Diffusion coefficient of a lattice gas whose particles have two internal states

Each site of an infinite chain is empty (0) or holds one particle, in state X or Y. Strings of adjacent sites change at these rates:
X0 ⇌ 0X: 2 both ways
XY ⇌ YX: 2 both ways
X0 ⇌ 0Y: 1/2 forward, 1/6 back
0X ⇌ Y0: 1/2 forward, 1/6 back
In equilibrium the sites are independent, and 0, X, Y have probabilities 1/5, 1/5, 3/5. Particles are conserved, so there is no gap: if nothing else is conserved, hydrodynamics predicts that a wave of small wave number k relaxes at the rate Dk². Bound the Green–Kubo coefficient D.

Bounds are rounded outwards (lower ones down, upper ones up). Percentages come from the printed bounds, and the one after “at least” is rounded down.

The density is 4/5, and the particle number's variance per site is χ = 4/25. By the Varadhan–Spohn formula, Dχ is the infimum of ΣPc(d + δG)². The sum is over the forward moves, of probability P, rate c and particle displacement d, and δG is the change in any weighted count G of local patterns. G = 0 gives Dχ ≤ (1/25)(2) + (1/25)(1/2) + (1/25)(1/2) = 3/25, so D ≤ 3/4.

Upper bounds. Let N count a pattern, with * for any site. Scaling one count optimally removes b²/A, where b = ΣPc·d·δG and A = ΣPc·δG². For G = N(XY) − N(YX), the flux Pc splits by (d, δG), apart from (0, 0), as (−1, −1): 6/625, (−1, 0): 11/1250, (−1, 1): 1/625, (0, −2): 6/625, (0, −1): 48/625, (1, −1): 1/625, (1, 0): 27/1250, (1, 1): 6/125, (1, 2): 18/625. The distinct gains from a pattern of up to 3 sites that contains no 0, alone or less its mirror image:
G | b | A | D ≤
N(XY) | 7/125 | 103/625 | 0.6311
N(XXY) | 7/625 | 0.07059 | 0.7389
N(XYY) | 21/625 | 0.10925 | 0.6855
N(XY) − N(YX) | 14/125 | 182/625 | 0.4808
N(XXY) − N(YXX) | 14/625 | 742/15625 | 0.6840
N(XYY) − N(YYX) | 42/625 | 0.1586 | 0.5721
Together, N(XY) − N(YX) and N(X*Y) − N(Y*X) have A = [[182,−78], [−78,164]]/625 and b = (14/125, 0). The weights −A⁻¹b = (−0.483, −105/457) remove b·A⁻¹b, and give D ≤ 0.4119.

Lower bounds. Take other reversible rates a, of either sign, on the same moves, such that forward minus backward rates in a window equal h(window less its last site) − h(window less its first). Then ΣPa·δG = 0 for every G, and Cauchy–Schwarz gives Dχ ≥ (ΣPad)²/Σ(Pa²/c).
With each rule padded to 2 sites, take a = 3 for X0→0X, 5 for XY→YX, 3 for X0→0Y, −3 for 0X→Y0. Then h = 6[X] + [Y], where brackets test a pattern. So Dχ ≥ (9/25)²/(78/25), and D ≥ 27/104.
With each rule padded to 4 sites, take a = 49 for 0X00→00X0, 32 for 0X0X→00XX, 32 for 0X0Y→00XY, 32 for XX00→X0X0, 15 for XX0X→X0XX, 15 for XX0Y→X0XY, 32 for YX00→Y0X0, 15 for YX0X→Y0XX, 15 for YX0Y→Y0XY, 27 for 0XY0→0YX0, 27 for 0XYX→0YXX, 27 for 0XYY→0YXY, 27 for XXY0→XYX0, 27 for XXYX→XYXX, 27 for XXYY→XYXY, 27 for YXY0→YYX0, 27 for YXYX→YYXX, 27 for YXYY→YYXY, 21 for 0X00→00Y0, 33 for 0X0X→00YX, 33 for 0X0Y→00YY, 6 for XX00→X0Y0, 18 for XX0X→X0YX, 18 for XX0Y→X0YY, 6 for YX00→Y0Y0, 18 for YX0X→Y0YX, 18 for YX0Y→Y0YY, −21 for 00X0→0Y00, −6 for 00XX→0Y0X, −6 for 00XY→0Y0Y, −33 for X0X0→XY00, −18 for X0XX→XY0X, −18 for X0XY→XY0Y, −33 for Y0X0→YY00, −18 for Y0XX→YY0X, −18 for Y0XY→YY0Y. Then h = 70[*X*] − 32[*XX] − 32[*XY] + 7[*Y*] + 4[*YX] + 4[*YY] + 5[X*X] + 5[X*Y] − 32[XX*] + 27[XXX] + 27[XXY] + 4[XY*] − 9[XYX] − 9[XYY] + 5[Y*X] + 5[Y*Y] − 32[YX*] + 27[YXX] + 27[YXY] + 4[YY*] − 9[YYX] − 9[YYY]. So Dχ ≥ (59/25)²/(74934/625), and D ≥ 0.2903.

Optimizing over all patterns, or all such rates, within a window:
sites | independent choices of a | D ≥ | D ≤ | seconds
2 | 2 | 0.2599 | 0.4808 | <0.01
3 | 2 | 0.2599 | 0.4071 | 0.01
4 | 8 | 0.2905 | 0.3765 | 0.07
5 | 16 | 0.2928 | 0.3618 | 0.8
6 | 54 | 0.3086 | – | 0.5

So 0.3086 ≤ D ≤ 0.3618, a width of 15% of the upper bound. The uncorrelated estimate G = 0 is too high by at least 107%. With the same rates at other densities (a on 5 sites, G on 4):
density | bound from G = 0 | D ≥ | D ≤
4/13 | 0.7500 | 0.6132 | 0.6304
4/7 | 0.7500 | 0.4613 | 0.5060
12/13 | 0.7500 | 0.1828 | 0.2959
36/37 | 0.7500 | 0.1333 | 0.2607